Raising a lower bound with batches of operators: 10 electrons in 7 orbitals of methyl hydroperoxide with its C–O2–O3 angle at 180°

Methyl hydroperoxide (CH₄O₂, SMILES COO, with its heavy atoms numbered from the left), with its C–O2–O3 angle set to 180°. Its heavy atoms lie in the xy plane. Bond lengths in Å: C–O2 1.40; O2–O3 1.43. We keep 10 electrons in 7 localized RHF/cc-pVDZ orbitals, and freeze the other 16. Filled in the mean field: 1 = σ(C–O2), 2 = p(O2), 3 = sp(O3), 4 = σ(O2–O3), 5 = pz(O2). Empty: 6 = σ*(O2–O3), 7 = σ*(C–O2).

Let a_p and b_p remove an up and a down electron from orbital p, and E_pq = a_p†a_q + b_p†b_q. Then H = Σ h_pq E_pq + ½ Σ (pq|rs) (E_pq E_rs − δ_qr E_ps) is defined by these rounded integrals, with h_pq = h_qp and (pq|rs) = (qp|rs) = (rs|pq). Any others are set to zero. That can drop small repulsion integrals, apart from their mean field, which we add to h. With that and the rounding, this H is only a model of the active space. Energies are in millihartree.
h11 = −6242, h22 = −5615, h33 = −4608, h44 = −5647, h55 = −5608, h66 = −5071, h77 = −3846, h12 = 7, h13 = −49, h14 = −274, h16 = −261, h17 = 796, h23 = 55, h24 = −5, h34 = −282, h36 = 382, h37 = 15, h46 = −657, h47 = −632, h67 = −208
(11|11) = 756, (11|22) = 713, (11|33) = 300, (11|44) = 576, (11|55) = 713, (11|66) = 534, (11|77) = 597, (22|22) = 767, (22|33) = 315, (22|44) = 568, (22|55) = 691, (22|66) = 551, (22|77) = 516, (33|33) = 913, (33|44) = 486, (33|55) = 312, (33|66) = 622, (33|77) = 229, (44|44) = 647, (44|55) = 567, (44|66) = 659, (44|77) = 445, (55|55) = 767, (55|66) = 550, (55|77) = 518, (66|66) = 750, (66|77) = 379, (77|77) = 655
(12|12) = 132, (14|14) = 106, (15|15) = 132, (16|16) = 54, (17|17) = 102, (24|24) = 26, (25|25) = 38, (26|26) = 27, (27|27) = 25, (34|34) = 33, (36|36) = 68, (45|45) = 26, (46|46) = 203, (47|47) = 66, (56|56) = 27, (57|57) = 26, (67|67) = 24
(11|14) = −50, (11|16) = 12, (11|17) = −137, (11|36) = −45, (11|37) = 11, (11|46) = 179, (11|47) = 58, (11|67) = 73, (22|14) = 10, (22|16) = 53, (22|17) = −141, (22|34) = 11, (22|36) = −47, (22|46) = 172, (22|47) = 76, (22|67) = 66, (33|12) = −12, (33|14) = 80, (33|17) = −14, (33|34) = 15, (33|37) = −36, (33|46) = −183, (33|47) = 67, (33|67) = −26, (44|14) = 66, (44|16) = 38, (44|17) = −59, (44|34) = 38, (44|36) = −61, (44|46) = 37, (44|47) = 79, (44|67) = 35, (55|16) = 53, (55|17) = −141, (55|34) = 11, (55|36) = −47, (55|46) = 173, (55|47) = 75, (55|67) = 66, (66|14) = 99, (66|16) = 43, (66|17) = −72, (66|34) = 34, (66|36) = −48, (66|37) = −12, (66|46) = −28, (66|47) = 105, (66|67) = 26, (77|14) = −104, (77|16) = −26, (77|17) = −28, (77|36) = −28, (77|37) = 18, (77|46) = 127, (77|47) = −38, (77|67) = 43
(12|24) = 17, (12|26) = 32, (12|27) = −43, (14|16) = 59, (14|34) = 16, (14|36) = −12, (14|46) = −23, (14|47) = 39, (15|45) = 16, (15|56) = 31, (15|57) = −43, (16|46) = 43, (16|47) = 15, (17|46) = −49, (17|47) = −62, (17|67) = −35, (24|26) = 24, (34|36) = −44, (34|46) = −17, (36|37) = −10, (37|46) = 12, (45|56) = 24, (46|67) = 52, (47|67) = 21

E₀ is the lowest energy of this finite-basis H for 10 electrons with total spin 0. ⟨H⟩ is linear in the moments γ_pq = ⟨E_pq⟩ and Γ(pq|rs) = ⟨E_pq E_rs⟩ − δ_qr γ_ps, the spin-free one- and two-electron reduced density matrices (RDMs). As H is real, we can take the state to be real, with γ_pq = γ_qp and Γ(pq|rs) = Γ(rs|pq) = Γ(qp|sr). Minimizing ⟨H⟩ over all values of the moments that meet a chosen set of necessary conditions is a semidefinite program, and gives a lower bound (the variational 2-RDM method, or bootstrap).

Our operators are the excitations E_pq, the triplet excitations M_pq = √6 b_p†a_q, the singlet pairs S_pq = b_q a_p + b_p a_q, the triplet pairs T_pq = √6 a_q a_p, the hole pairs S† and T†, and c_p = √2 a_p and c†. The square roots only clear fractions. Averaging a state over all directions of its spin leaves γ and Γ unchanged, so we always do so, for trial states too. Then γ and Γ determine the averages of our operators' products.

The N-representability conditions that we impose are:
- Sum rules, two for the number of electrons and one for the total spin: Σ γ_pp = 10, Σ_r Γ(pq|rr) = 9γ_pq and Σ_r Γ(pr|rq) = −3γ_pq.
- Box bounds: 0 ≤ γ_pp ≤ 2, 0 ≤ Γ(pp|qq) ≤ 4, and any other γ is within ±1 and Γ within ±2.
- ⟨A†A⟩ ≥ 0 for each single operator A above.
- The square O†O has ⟨O†O⟩ ≥ 0 for every real combination O of the operators in a chosen basis, so that their moment matrix ⟨A†B⟩ is positive semidefinite. It has a block for each type of operator, and the constant 1 counts as type E. Complete blocks give the P (S, T), Q (S†, T†) and G (E, M) conditions.

This H is small enough to diagonalize, so we do that first. To make a trial state, we take the main kets of the exact lowest state, and optimize and round their amplitudes. This trial state, which we don't normalize, gives an upper bound. In its kets, pq creates the singlet pair a_p†b_q† + a_q†b_p†, and pp creates a_p†b_p†.
ψ = 500|11 22 33 44 55⟩ − 67|11 22 33 55 66⟩ − 19|11 22 33 55 77⟩ − 19|11 22 44 55 66⟩ − 19|22 33 44 55 77⟩ − 16|14 22 33 55 77⟩ + 13|17 22 33 46 55⟩ + 12|11 22 33 55 67⟩ − 11|11 22 34 55 66⟩ + 11|14 22 33 55 66⟩ − 10|11 22 33 44 66⟩ − 10|11 33 44 55 66⟩ − 7|11 22 33 44 77⟩ − 7|11 33 44 55 77⟩ − 7|22 33 44 55 66⟩ + 5|11 22 44 55 67⟩ + 5|14 22 33 55 67⟩ − 4|11 22 33 46 55⟩ + 4|11 22 34 55 67⟩ + 4|17 22 33 44 55⟩ + 4|22 33 55 66 77⟩ − 3|11 22 37 46 55⟩ + 2|11 22 33 44 67⟩ − 2|11 22 34 55 77⟩ + 2|11 23 44 55 66⟩ + 2|11 33 44 55 67⟩ − 2|13 22 44 55 66⟩ − 2|16 22 33 44 55⟩ + |16 22 37 44 55⟩
Its energy is U ≈ −31662.155, and its correlation energy, counted from its first ket, is 50. The orbitals hold 1.99, 2.00, 2.00, 1.95, 2.00, 0.05 and 0.01 electrons. By the gap we mean U minus the lower bound, and by a gain or loss a rise or fall of the lower bound. We also solve with complete blocks beforehand, and use that bound and E₀ to judge our progress and decide when to stop.

We start with these operators in the basis:
Complete blocks: E, M
The bound is then −31688.43.

For a large molecule, one solve for each operator is too slow, so here we add batches of up to 6. A candidate is an operator or small group that would give its block a negative eigenvalue at the minimizer, and its square is that of the lowest eigenvector. In each round we shortlist up to 80 candidates, by cheap estimates that use ψ. Choices are made before rounding, and ties or very near ties are broken arbitrarily. Gains, losses and computed bounds follow from the rounded gaps, so a very small gain or loss shows as zero. Moments, matrix entries, weights and other diagnostics are each rounded from unrounded values, so they can disagree in the last digits, or show as zero when small. Numbers are computed in floating point unless they are called proved. Proved bounds are rounded outwards, and the windows between them come from the printed numbers, as do percentages. By the minimizer we mean the optimal moments, taken near their analytic centre if they aren't unique.

If a square averages to −v at the minimizer, forcing it up to zero should raise the bound by about kv²/2, where k is its stiffness. A new operator often gains more than that, since it allows other squares too. One extra solve gives the stiffness of every square: 1/k = gᵀ(∇²Φ)⁻¹g, where g is the gradient of that average with respect to the independent moments, and Φ = −μ Σ log det is the interior-point solver's barrier, summed over the blocks and scalar inequalities, at the central path's point with μ = gap/200.

Candidates can overlap, if they push the minimizer the same way. With C_ij = g_iᵀ(∇²Φ)⁻¹g_j, the overlap of two is C_ij/√(C_ii C_jj), and a batch's joint estimate is the maximum of w·v − wᵀCw/2 over weights w ≥ 0. We fill batches in several ways: by violation per operator, by estimate per operator, by whatever adds most to the joint estimate per operator, and by estimate within each of the two most promising blocks, if that gives a full batch that is new. To offset the factors √6, we divide the violations in blocks M, T and T† by 3 before comparing them. We then solve again for each batch and keep the best. The gains of single candidates and pairs are shown only for comparison, and the pairs are mostly those with the lowest and highest overlaps.

The dual solution is a certificate: it writes ⟨H⟩ as the bound plus nonnegative terms, such as weighted squares. A term's slack is its value in ψ, so the slacks add up to the gap and show where the bound, or ψ, falls short. In a tight certificate, an operator's square can therefore have a large weight only if the operator nearly annihilates ψ. A certificate's split into squares isn't unique, so squares that we quote in different places can come from different splits.

Round 1. The gap is 26.27.
Slack in each block or other part of the certificate, leaving out any that rounds to zero: single operators 1.3, E 11.9, M 13.1.
Terms with most slack, taking at most one from each block: the square of E36 − 0.56 E34 − 0.52 E44 + 1.22 + … with weight 148 has 3.1; the square of M36 + 0.65 M16 + 0.56 M67 + 0.52 M47 + … with weight 27 has 2.0; the square of T46† with weight 36 has 0.7.
The candidates in any of the batches:
add | lowest eigenvector of the enlarged matrix | eigenvalue −v | eigenvector's square in ψ | k | kv²/2 | gain
S11†, S22† | 0.8 S22† + 0.6 S11† | −0.031 | 0.0072 | 1400 | 0.67 | 0.42
S11†, S22†, S55† | 0.7 S22† + 0.6 S55† + 0.5 S11† | −0.067 | 0.0088 | 540 | 1.2 | 1.81
S22†, S44†, S55†, S66† | 0.6 S55† + 0.6 S44† + 0.6 S22† + 0.2 S66† | −0.20 | 0.044 | 250 | 5.0 | 5.71
S33†, S66† | S33† + 0.1 S66† | −0.045 | 0.020 | 3400 | 3.4 | 3.83
T36†, T46† | 0.7 T36† + 0.7 T46† | −0.042 | 0.0069 | 1400 | 1.2 | 2.09
Some pairs of them:
one | other | overlap | gain from both
S11†, S22† | T36†, T46† | 0.04 | 2.42
S22†, S44†, S55†, S66† | T36†, T46† | 0.17 | 6.91
S33†, S66† | T36†, T46† | 0.36 | 5.43
The batches:
filled by | candidates | sum of estimates | joint estimate | gain
most violated | S22†, S44†, S55†, S66†; T36†, T46† | 6.2 | 5.8 | 6.91
highest estimates | S33†, S66†; T36†, T46†; S11†, S22† | 5.27 | 4.2 | 7.18
best joint estimate | S33†, S66†; S11†, S22†, S55† | 4.6 | 4.4 | 9.73
We keep S11†, S22†, S33†, S55† and S66†.

Round 2. The gap is 16.54.
The off-diagonal moments that lower the minimizer's energy most, relative to ψ, are γ36 = −0.010 (0.000 in ψ; coefficient 764 in ⟨H⟩, counting every term with this moment), Γ(46|46) = −0.294 (−0.260 in ψ; coefficient 203 in ⟨H⟩) and Γ(47|47) = −0.15 (−0.07 in ψ; coefficient 66 in ⟨H⟩).
The candidates in any of the batches:
add | eigenvector | −v | in ψ | k | kv²/2 | gain
S14† | 0.6 S14† + 0.5 S22† + 0.5 S11† + 0.3 S55† + … | −0.0080 | 0.0083 | 1800 | 0.06 | 0.17
S17† | 0.7 S17† − 0.4 S11† − 0.4 S22† − 0.4 S55† + … | −0.0083 | 0.0093 | 5400 | 0.19 | 0.43
S23† | 0.7 S55† − 0.7 S23† + 0.3 S11† + 0.1 S33† + … | −0.010 | 0.0085 | 680 | 0.03 | 0.05
S36† | 0.7 S36† + 0.4 S33† − 0.4 S55† − 0.4 S11† + … | −0.015 | 0.0048 | 2000 | 0.23 | 0.76
S44† | 0.7 S44† + 0.4 S22† + 0.4 S55† + 0.3 S33† + … | −0.088 | 0.023 | 410 | 1.6 | 2.67
S46† | 0.7 S46† − 0.5 S33† + 0.4 S55† + 0.3 S11† + … | −0.034 | 0.0088 | 1200 | 0.69 | 1.31
S67† | S33† − 0.2 S11† − 0.08 S22† − 0.07 S67† + … | −0.011 | 0.0070 | 3800 | 0.23 | 0.61
S77† | 0.6 S22† + 0.6 S11† + 0.6 S55† + 0.1 S77† + … | −0.052 | 0.037 | 2600 | 3.5 | 4.36
T17†, T47† | T17† − 0.2 T47† | −0.0056 | 0.0024 | 8000 | 0.13 | 0.22
T25†, T35† | 0.7 T25† + 0.7 T35† | −0.014 | 0 | 710 | 0.07 | 0.07
T36†, T46† | 0.7 T36† + 0.7 T46† | −0.019 | 0.0067 | 2400 | 0.43 | 0.73
Some pairs of them:
one | other | overlap | gain from both
S23† | S44† | 0.05 | 2.73
S23† | T25†, T35† | 0.40 | 0.08
S36† | S46† | 0.62 | 1.77
S44† | S46† | −0.21 | 4.04
The batches:
filled by | candidates | sum of estimates | joint estimate | gain
most violated | S44†; S77†; S46†; S36†; S67†; S23† | 6.28 | 5.9 | 9.73
highest estimates | S77†; S44†; S46†; S36†; T36†, T46† | 6.45 | 5.8 | 9.14
best joint estimate | S77†; S44†; S46†; S67†; S14†; S17† | 6.27 | 6.2 | 10.83
block S† only | S77†; S44†; S46†; S36†; S67†; S17† | 6.44 | 6.0 | 10.32
block T† only | T36†, T46†; T17†, T47†; T25†, T35† | 0.63 | 0.61 | 1.12
We keep S14†, S17†, S44†, S46†, S67† and S77†.

Round 3. The gap is 5.71.
Terms with most slack: the square of E46 − 0.71 E33 − 0.69 E17 + 1.8 + … with weight 211 has 1.1; the square of S11† + 0.82 S55† + 0.81 S22† + 0.45 S44† + … with weight 63 has 0.9.
The candidates in any of the batches:
add | eigenvector | −v | in ψ | k | kv²/2 | gain
S16† | 0.7 S16† + 0.5 S22† + 0.4 S55† + 0.2 S46† + … | −0.010 | 0.0038 | 6500 | 0.33 | 0.43
S24† | 0.6 S24† + 0.4 S44† + 0.4 S55† + 0.3 S33† + … | −0.0037 | 0.0015 | 1500 | 0.01 | 0.04
S34† | 0.7 S34† + 0.4 S44† + 0.4 S11† + 0.3 S55† + … | −0.0054 | 0.0019 | 3400 | 0.05 | 0.17
S36† | 0.8 S36† + 0.5 S33† − 0.3 S55† + 0.2 S14† + … | −0.0030 | 0.00066 | 8000 | 0.04 | 0.19
S37† | 0.7 S33† − 0.5 S37† + 0.3 S44† + 0.2 S14† + … | −0.0032 | 0.0013 | 12000 | 0.06 | 0.19
S47† | 0.8 S33† + 0.3 S47† − 0.3 S46† − 0.2 S17† + … | −0.0032 | 0.0026 | 5400 | 0.03 | 0.07
T16†, T36†, T46† | 0.7 T36† + 0.6 T46† + 0.4 T16† | −0.0065 | 0.0012 | 6800 | 0.14 | 0.31
T36†, T37† | 0.9 T36† − 0.5 T37† | −0.0042 | 0.00088 | 5900 | 0.05 | 0.09
Some pairs of them:
one | other | overlap | gain from both
S16† | T36†, T37† | −0.10 | 0.57
S24† | S34† | 0.19 | 0.20
S36† | S37† | 0.27 | 0.34
S37† | S47† | 0.54 | 0.20
The batches:
filled by | candidates | sum of estimates | joint estimate | gain
most violated | S16†; S34†; S24†; S47†; S37†; S36† | 0.52 | 0.42 | 1.14
highest estimates | S16†; S37†; S34†; T16†, T36†, T46† | 0.58 | 0.50 | 0.99
best joint estimate | S16†; S34†; T36†, T37†; S37†; S36† | 0.53 | 0.48 | 1.15
We keep S16†, S34†, S36†, S37†, T36† and T37†. Since S16† puts an electron into the nearly full σ(C–O2), it nearly annihilates ψ, and its square averages to only 0.0075 there. The new certificate has S16† in the square of S16† + 0.87 S14† + 0.65 S17† + 0.52 S36† + …, with weight 49, and its cross terms with S16† supply 84 of the coefficient 358 of Γ(11|46) in ⟨H⟩.

Round 4. The gap is 4.56.
The candidates in any of the batches:
add | eigenvector | −v | in ψ | k | kv²/2 | gain
S12† | 0.7 S12† + 0.4 S44† + 0.3 S55† + 0.3 S36† + … | −0.0057 | 0.0010 | 890 | 0.01 | 0.04
S13† | 0.7 S13† + 0.6 S44† + 0.2 S55† − 0.2 S36† + … | −0.0037 | 0.00050 | 4100 | 0.03 | 0.11
S23† | 0.7 S23† − 0.5 S55† − 0.3 S11† + 0.2 S46† + … | −0.0050 | 0.0013 | 1500 | 0.02 | 0.04
S24† | 0.6 S24† + 0.6 S33† − 0.3 S34† + 0.2 S11† + … | −0.0021 | 0.00032 | 3900 | 0.01 | 0.03
S26† | 0.6 S36† − 0.5 S26† − 0.4 S55† + 0.4 S22† + … | −0.0020 | 0.00031 | 4800 | 0.01 | 0.05
S47† | 0.7 S16† − 0.4 S36† + 0.3 S47† + 0.3 S37† + … | −0.0022 | 0.0017 | 16000 | 0.04 | 0.13
T25†, T35† | 0.7 T25† + 0.7 T35† | −0.0065 | 0 | 2200 | 0.05 | 0.05
T26†, T27† | 0.7 T26† − 0.5 T36† − 0.5 T27† + 0.3 T37† | −0.0068 | 0.00066 | 1900 | 0.04 | 0.07
T34† | 0.7 T36† − 0.6 T34† − 0.3 T37† | −0.0018 | 0.00044 | 17000 | 0.03 | 0.09
T46† | 0.9 T36† + 0.3 T46† − 0.3 T37† | −0.0014 | 0.0013 | 27000 | 0.03 | 0.10
Some pairs of them:
one | other | overlap | gain from both
S12† | S24† | −0.12 | 0.07
S12† | T25†, T35† | −0.03 | 0.10
S23† | T26†, T27† | 0.37 | 0.10
T25†, T35† | T26†, T27† | 0.43 | 0.08
The batches:
filled by | candidates | sum of estimates | joint estimate | gain
most violated | S12†; S23†; S13†; S47†; S24†; S26† | 0.12 | 0.11 | 0.41
highest estimates | S47†; T34†; S13†; T46†; T25†, T35† | 0.18 | 0.15 | 0.41
best joint estimate | S47†; S13†; T34†; T25†, T35†; S12† | 0.16 | 0.16 | 0.41
block T† only | T34†; T46†; T25†, T35†; T26†, T27† | 0.15 | 0.10 | 0.25
We keep S12†, S13†, S47†, T25†, T34† and T35†. The new certificate has S47† in the square of S16† + 0.52 S17† + 0.38 S14† + 0.29 S47† + …, with weight 73, and its cross terms with S47† supply 16 of the coefficient 78 of Γ(14|47) in ⟨H⟩.

Round 5. The gap is 4.15.
Terms with most slack: the square of E14 − 0.8 E77 + 0.73 E47 + 0.54 E66 + … with weight 193 has 0.8; the square of S11† + 0.97 S55† + 0.94 S22† + 0.5 S44† + … with weight 56 has 0.7.
Off the diagonal, the energy is lowered most by γ36 = −0.006 (0.000 in ψ; coefficient 764 in ⟨H⟩), Γ(16|16) = −0.050 (−0.028 in ψ; coefficient 54 in ⟨H⟩), Γ(11|67) = −0.029 (−0.021 in ψ; coefficient 146 in ⟨H⟩) and Γ(46|64) = −0.010 (−0.005 in ψ; coefficient 203 in ⟨H⟩).
The candidates in any of the batches:
add | eigenvector | −v | in ψ | k | kv²/2 | gain
S23† | 0.7 S23† − 0.4 S44† − 0.4 S13† − 0.2 S14† + … | −0.0027 | 0.00035 | 2300 | 0.01 | 0.03
S24† | 0.6 S24† + 0.4 S33† + 0.3 S14† + 0.3 S55† + … | −0.0016 | 0.00080 | 3200 | <0.01 | 0.03
S26† | 0.6 S12† + 0.5 S26† + 0.4 S16† − 0.4 S36† + … | −0.0012 | 0.00066 | 15000 | 0.01 | 0.03
S27† | 0.7 S12† − 0.4 S27† + 0.3 S46† − 0.3 S33† + … | −0.0010 | 0.00040 | 19000 | 0.01 | 0.05
T13†, T23† | 0.7 T23† − 0.6 T13† − 0.3 T36† + 0.2 T37† + … | −0.0043 | 0.00010 | 3200 | 0.03 | 0.09
T16†, T46† | 0.7 T36† + 0.6 T46† + 0.5 T16† − 0.1 T34† + … | −0.0017 | 0.0011 | 16000 | 0.02 | 0.08
T26†, T27† | 0.8 T26† − 0.5 T27† − 0.2 T36† + 0.1 T37† + … | −0.0044 | 0.00079 | 2500 | 0.02 | 0.03
Some pairs of them:
one | other | overlap | gain from both
S23† | T16†, T46† | −0.06 | 0.12
S23† | T26†, T27† | 0.25 | 0.06
S26† | S27† | 0.22 | 0.07
S26† | T26†, T27† | 0.10 | 0.05
The batches:
filled by | candidates | sum of estimates | joint estimate | gain
most violated | S23†; S24†; S26†; S27†; T26†, T27† | 0.05 | 0.04 | 0.11
highest estimates | T13†, T23†; T26†, T27†; S26†; S27† | 0.07 | 0.06 | 0.15
best joint estimate | T13†, T23†; T26†, T27†; T16†, T46† | 0.07 | 0.07 | 0.22
We keep T13†, T16†, T23†, T26†, T27† and T46†. Since T46† puts an electron into the nearly full σ(O2–O3), it nearly annihilates ψ, and its square averages to only 0.019 there. The new certificate has T46† in the square of T36† + 0.66 T46† + 0.51 T16† − 0.24 T34† + …, with weight 58, and its cross terms with T46† supply −227 of the coefficient −564 of γ34 in ⟨H⟩.

Round 6. The gap is 3.93.
The candidates in any of the batches:
add | eigenvector | −v | in ψ | k | kv²/2 | gain
S23† | 0.7 S23† + 0.6 S44† − 0.3 S14† − 0.2 S55† + … | −0.0027 | 0.00037 | 1800 | 0.01 | 0.02
S24† | 0.6 S24† + 0.3 S44† + 0.3 S14† − 0.3 S55† + … | −0.0012 | 0.00064 | 7500 | 0.01 | 0.02
S27† | 0.6 S33† + 0.5 S27† − 0.3 S12† − 0.3 S55† + … | −0.0011 | 0.00048 | 5300 | <0.01 | 0.03
T14† | 0.5 T46† + 0.5 T14† + 0.5 T16† + 0.3 T36† + … | −0.0013 | 0.0019 | 15000 | 0.01 | 0.05
T17† | 0.6 T36† + 0.6 T17† − 0.4 T34† + 0.3 T13† + … | −0.0017 | 0.00094 | 4900 | 0.01 | 0.02
T47† | 0.7 T16† + 0.7 T46† − 0.2 T47† − 0.2 T23† + … | −0.0029 | 0.00094 | 23000 | 0.10 | 0.17
T56†, T57† | 0.8 T56† − 0.6 T57† + 0.1 T25† − 0.07 T35† | −0.0071 | 0.00089 | 4300 | 0.11 | 0.19
T67† | 0.6 T46† + 0.6 T16† + 0.4 T36† − 0.009 T67† + … | −0.00040 | 0.0017 | 130000 | 0.01 | 0.03
Some pairs of them:
one | other | overlap | gain from both
T14† | T47† | 0.16 | 0.20
T14† | T67† | 0.33 | 0.05
T47† | T56†, T57† | −0.12 | 0.37
The batches:
filled by | candidates | sum of estimates | joint estimate | gain
most violated | S23†; T56†, T57†; S24†; S27†; T47† | 0.23 | 0.25 | 0.43
highest estimates | T47†; T56†, T57†; T14†; T67†; T17† | 0.24 | 0.25 | 0.51
best joint estimate | T47†; T56†, T57†; T17†; S23†; T67† | 0.24 | 0.26 | 0.51
We keep T14†, T17†, T47†, T56†, T57† and T67†.

With 35 operators added, the bound is −31665.58 and the gap is 3.42. We stop here, because none of the batches that we try next would close even a twentieth of the gap.

To judge what completing one block would gain, we can add up kv²/2 over the negative eigenvectors that it would have at the last minimizer:
block | lowest eigenvalue | Σ kv²/2 | gain
S | −0.025 | 0.36 | 0.60
S† | −0.0042 | 0.04 | 0.18
T | 0.0052 | 0 | 0.00
T† | −0.0029 | 0.01 | 0.05
Completing every block, which gives all of P, Q and G, would leave a gap of 2.687. Adding the T1 and T2 conditions as well, ⟨O†O + OO†⟩ ≥ 0 for every cubic O, would leave 0.380.

Call an orbital full if it holds over 1.5 electrons in ψ, empty if under 0.5, and otherwise half-full. This is what the bound loses when a whole class of operators is taken out of the basis, leaving aside the constant and any linear operators:
block | takes electrons from | puts them into | operators | loss
E | full | full | 25 | 5.81
E | empty | full | 10 | 34.4
E | full | empty | 10 | 33.5
E | empty | empty | 4 | 5.34
M | full | full | 25 | 1.35
M | empty | full | 10 | 3.64
M | full | empty | 10 | 1.89
M | empty | empty | 4 | 0.39
S† | – | full, full | 9 | 17.32
S† | – | empty, full | 6 | 1.88
S† | – | empty, empty | 3 | 13.87
T† | – | full, full | 6 | 0.22
T† | – | empty, full | 10 | 0.99
T† | – | empty, empty | 1 | 0.02

The sum-of-squares certificate for the conditions that we chose, rounded to rational numbers and verified in exact arithmetic, proves E₀ ≥ −31665.58. These are some of its main squares:
weight | operator | slack
381 | E46 − 0.42 E33 + 0.29 E34 + 1.33 + … | 0.39
286 | E17 − 0.56 E47 + 0.24 E16 − 0.54 + … | 0.25
189 | E14 − 0.74 E77 + 0.58 E47 − 0.5 E11 + … | 0.51
97 | M17 − 0.34 M77 + 0.32 M16 − 0.28 M44 + … | 0.11
79 | M44 + 0.77 M77 + 0.73 M11 + 0.7 M33 + … | 0.10
41 | M46 + 0.63 M16 + 0.34 M66 + 0.27 M34 + … | 0.06

With the trial state, we have proved −31665.58 ≤ E₀ ≤ −31662.15, a window of 3.43, or 6.9% of ψ's correlation energy. Our earlier diagonalization gave E₀ ≈ −31662.52, so the lower bound is off by 3.06 and the upper by 0.37.